Onsager's bound for 20 line charges in a round harmonic trap

20 classical line charges (or point vortices) move in a plane: 6 of kind A (charge q = 2, stiffness s = 1), 6 of kind B (charge q = 1, stiffness s = 4) and 8 of kind C (charge q = 1, stiffness s = 6). A pair at distance r has the energy −qq′ ln r, and the trap gives each particle qsρ²/2, where ρ is its distance from the centre. Enclose the lowest energy E₀.

Bounds are rounded outwards (lower ones down, upper ones up). Percentage gaps come from the printed bounds.

Onsager's idea is to smear each charge over a disc of radius a. By Newton's theorem that can only lower the repulsions, and it adds the self-energy q²(1/8 − ½ ln a). The result is a charged fluid, whose energy is convex in its density, so it can't lie below the fluid's equilibrium.

The fluid. A layer that encloses the charge y balances at ρ² = y/s, and adds (y/2)(1 − ln(y/s)) per unit charge, whose integral is y²(3/8 − ¼ ln(y/s)). Stiffer kinds lie inside, with empty gaps between them.
kind | y | ρ | energy
C | 0 to 8 | 0 to 1.155 | 19.397
B | 8 to 14 | 1.414 to 1.871 | −0.795
A | 14 to 26 | 3.742 to 5.099 | −241.305
The total is −222.703.

Smearing also raises a particle's trap energy by (1/4)qsa². The two costs are least at a² = q/s, when the disc has the fluid's density, and then total q²(3/8 − ½ ln a). The table uses the unrounded a.
kind | a | cost each | cost in all
A | 1.4142 | 0.80685 | 4.841
B | 0.5 | 0.72157 | 4.329
C | 0.4082 | 0.82294 | 6.584
Subtracting 15.754 gives E₀ ≥ −238.46.

The best of 300 numerical descents gives −238.46 ≤ E₀ ≤ −234.62. Its particles lie at these ρ:
kind | fluid | crystal | 2a | median distance to the nearest particle of any kind
A | 3.74–5.10 | 6 at 4.35–4.36 | 2.83 | 3.02
B | 1.41–1.87 | 6 at 1.61–1.63 | 1.00 | 0.89
C | 0.00–1.15 | 1 at 0.04, 7 at 0.79–0.84 | 0.82 | 0.72

Overlapping discs account for 0.3% of the gap (uncertified, from unrounded values): 3 BC pairs within 0.91, the closest at 0.84 (under 0.1%) and 11 CC pairs within 0.82, the closest at 0.65 (0.3%). The rest is the smeared crystal's energy above the fluid's. Relative to Σq² = 38, the gap is 10%. Other shapes, each at its best size, do no better:
smearing | lower bound | gap
hollow rings | −240.30 | 15%
Gaussian clouds | −239.20 | 12%
discs of one radius, 0.673 | −244.49 | 26%